Building a superpotential for the Lorentzian-screened Coulomb potential, one function at a time

In the continuum in three dimensions, H = −½∇² + V(r) in atomic units, with V(r) = −1/(r(1 + 0.02r²)). Bound the lowest level E with ℓ = 0 and with ℓ = 1 by factorizing H. Errors are relative to the binding energy.

Bounds are rounded outwards (lower ones down, upper ones up). Errors come from the printed numbers, unless stated otherwise.

For ℓ = 0 and any φ(r), let A = d/dr − 1/r + φ. On reduced radial functions H = ½A†A + L, where L = V + ½(φ′ + 2φ/r − φ²), so E ≥ inf L (Barta), as A†A ≥ 0. If the solution of Au = 0 has a finite norm and energy, it gives the upper bound ⟨L⟩. Maximizing inf L is a convex problem. Of 27 candidate terms, each step adds the one that does best and can be rounded and proved in interval arithmetic, with near ties going to the shorter formula. A few of the others, picked by rank, are compared with it, using unrounded and uncertified optima. The tables give each step's bounds, L at a few radii, and the time to round and prove the lower bound. Errors are measured from the middle of the node count's interval.

1. Alone, a constant leaves an error of 5.7%. Using 1/(5 + r) instead would make it 3.5 times as large, and using e^(−0.2r) instead would make it 4.0 times as large. With φ = 1, L = 1/r − 0.5 − 1/(r(1 + 0.02r²)) ≥ −0.5, tightest at r = 0 and ∞. Here u = r exp(−r).
2. Adding 1/(5 + r) removes 59% of the error. That gain would be 97% as large with e^(−0.2r), 30% with 1/r and under 1% with r e^(−r). With φ = 0.98 + 0.2/(5 + r), L = 0.98/r − 0.4802 − 1/(r(1 + 0.02r²)) + 0.2/(r(5 + r)) − 0.196/(5 + r) − 0.12/(5 + r)² ≥ −0.484, tightest at r ≈ 0.86. Here u = r (5 + r)^(−0.2) exp(−0.98r).
3. Adding r/(25 + r²) removes 98% of the error. That gain would be 99% as large with r e^(−0.04r²), 81% with e^(−0.5r) and under 1% with 1/r. With φ = 0.972 + 0.144/(5 + r) + 0.541r/(25 + r²), L = 0.972/r − 0.472392 − 1/(r(1 + 0.02r²)) + 0.144/(r(5 + r)) − 0.139968/(5 + r) + 0.8115/(25 + r²) − 0.525852r/(25 + r²) − 0.082368/(5 + r)² − 0.077904r/((5 + r)(25 + r²)) − 0.6873405r²/(25 + r²)² ≥ −0.47308, tightest at r ≈ 0.53 and 2.0.
4. Adding r e^(−r²) removes 33% of the error. That gain would be 75% as large with r e^(−2r). With φ = 0.97 + 0.151/(5 + r) + 0.553r/(25 + r²) + 0.00087r e^(−r²), φ′ = −0.151/(5 + r)² − 0.553(5 + r)(r − 5)/(25 + r²)² + 0.00087(1 − 2r²)e^(−r²) and L ≥ −0.473, tightest at r ≈ 0.29 and 1.3.
5. Adding r e^(−0.04r²) removes 54% of the error. That gain would be 87% as large with e^(−0.2r). With φ = 0.94 + 0.302/(5 + r) + 1.02r/(25 + r²) + 0.00123r e^(−r²) − 0.0137r e^(−0.04r²), φ′ = −0.302/(5 + r)² − 1.02(5 + r)(r − 5)/(25 + r²)² + 0.00123(1 − 2r²)e^(−r²) + 0.000548(2r² − 25)e^(−0.04r²) and L ≥ −0.472911, tightest at r ≈ 0.36, 1.2 and 2.1.

A validated node count gives −0.472834313 < E < −0.472834312.
step | lower | error | upper | error | L(0.2) | L(0.65) | L(1.3) | L(2.3) | L(4) | time
1 | −0.5 | 5.7% | −0.47252 | 0.066% | −0.496 | −0.487 | −0.475 | −0.458 | −0.439 | 9 ms
2 | −0.484 | 2.4% | −0.47267 | 0.035% | −0.426 | −0.482 | −0.480 | −0.464 | −0.442 | 60 ms
3 | −0.47308 | 0.052% | −0.47283360 | 0.00015% | −0.47185 | −0.47305 | −0.47293 | −0.47302 | −0.47025 | 0.1 s
4 | −0.473 | 0.035% | −0.47283356 | 0.00016% | −0.47292 | −0.47293 | −0.47299 | −0.47291 | −0.47022 | 0.2 s
5 | −0.472911 | 0.016% | −0.472834222 | 0.000019% | −0.472667 | −0.472870 | −0.472907 | −0.472903 | −0.47162 | 0.4 s

Refitting without one term multiplies the final unrounded error by 13 (a constant), 360 (1/(5 + r)), 3.9 (r/(25 + r²)), 2.3 (r e^(−r²)) and 2.0 (r e^(−0.04r²)). At step 5 the dual optimum (uncertified), the lowest-energy distribution that these terms can't rule out, puts probabilities 0.160, 0.469, 0.367 and 0.004 at r ≈ 0.351, 1.18, 2.18 and 8.29. Its ⟨r⟩ ≈ 1.44 and ⟨V⟩ ≈ −0.995 compare with the true 1.46 and −0.995.

For ℓ = 1, L = V + ½(φ′ + 4φ/r − φ²).

1. Alone, 1/(20 + r) leaves an error of 20%. Using e^(−0.05r) instead would make it 1.2 times as large, and using 1/√r instead would make it 3.7 times as large. With φ = 13/(20 + r), L = −1/(r(1 + 0.02r²)) + 26/(r(20 + r)) − 91/(20 + r)² ≥ −0.0784, tightest at r ≈ 3.3. Here u = r² (20 + r)⁻¹³.
2. Adding r/√(25 + r²) removes 97% of the error. That gain would be 98% as large with e^(−0.2r). With φ = 10.3/(20 + r) + 0.1873r/√(25 + r²), L = −1/(r(1 + 0.02r²)) + 0.46825/√(25 + r²) + 20.6/(r(20 + r)) − 0.017540645r²/(25 + r²) − 1.92919r/((20 + r)√(25 + r²)) − 0.09365r²/(25 + r²)^(3/2) − 58.195/(20 + r)² ≥ −0.06574, tightest at r ≈ 2.6 and 9.4. Here u = r² (20 + r)^(−10.3) exp(−0.1873√(25 + r²)).
3. Adding e^(−0.5r) removes 86% of the error. That gain would be 90% as large with 1/(5 + r). With φ = 10.56/(20 + r) + 0.1747r/√(25 + r²) − 0.0255e^(−0.5r), φ′ = −10.56/(20 + r)² + 4.3675/(25 + r²)^(3/2) + 0.01275e^(−0.5r) and L ≥ −0.065427, tightest at r ≈ 2.1 and 4.8.

A validated node count gives −0.065377344 < E < −0.065377343.
step | lower | error | upper | error | L(1) | L(2.6) | L(4.3) | L(6.8) | L(10) | time
1 | −0.0784 | 20% | −0.06439 | 1.5% | 0.0514 | −0.0745 | −0.0751 | −0.0604 | −0.0478 | 20 ms
2 | −0.06574 | 0.55% | −0.06537638 | 0.0015% | −0.05897 | −0.06573 | −0.06544 | −0.06549 | −0.06570 | 80 ms
3 | −0.065427 | 0.076% | −0.06537689 | 0.00069% | −0.064783 | −0.065416 | −0.065425 | −0.065410 | −0.065053 | 0.2 s

At step 3 the dual optimum (uncertified), the lowest-energy distribution that these terms can't rule out, puts probabilities 0.295 and 0.705 at r ≈ 2.06 and 5.51. Its ⟨r⟩ ≈ 4.49 and ⟨V⟩ ≈ −0.212 compare with the true 4.66 and −0.211.

These factorizations alone put the excitation energy between 0.40740 and 0.40754.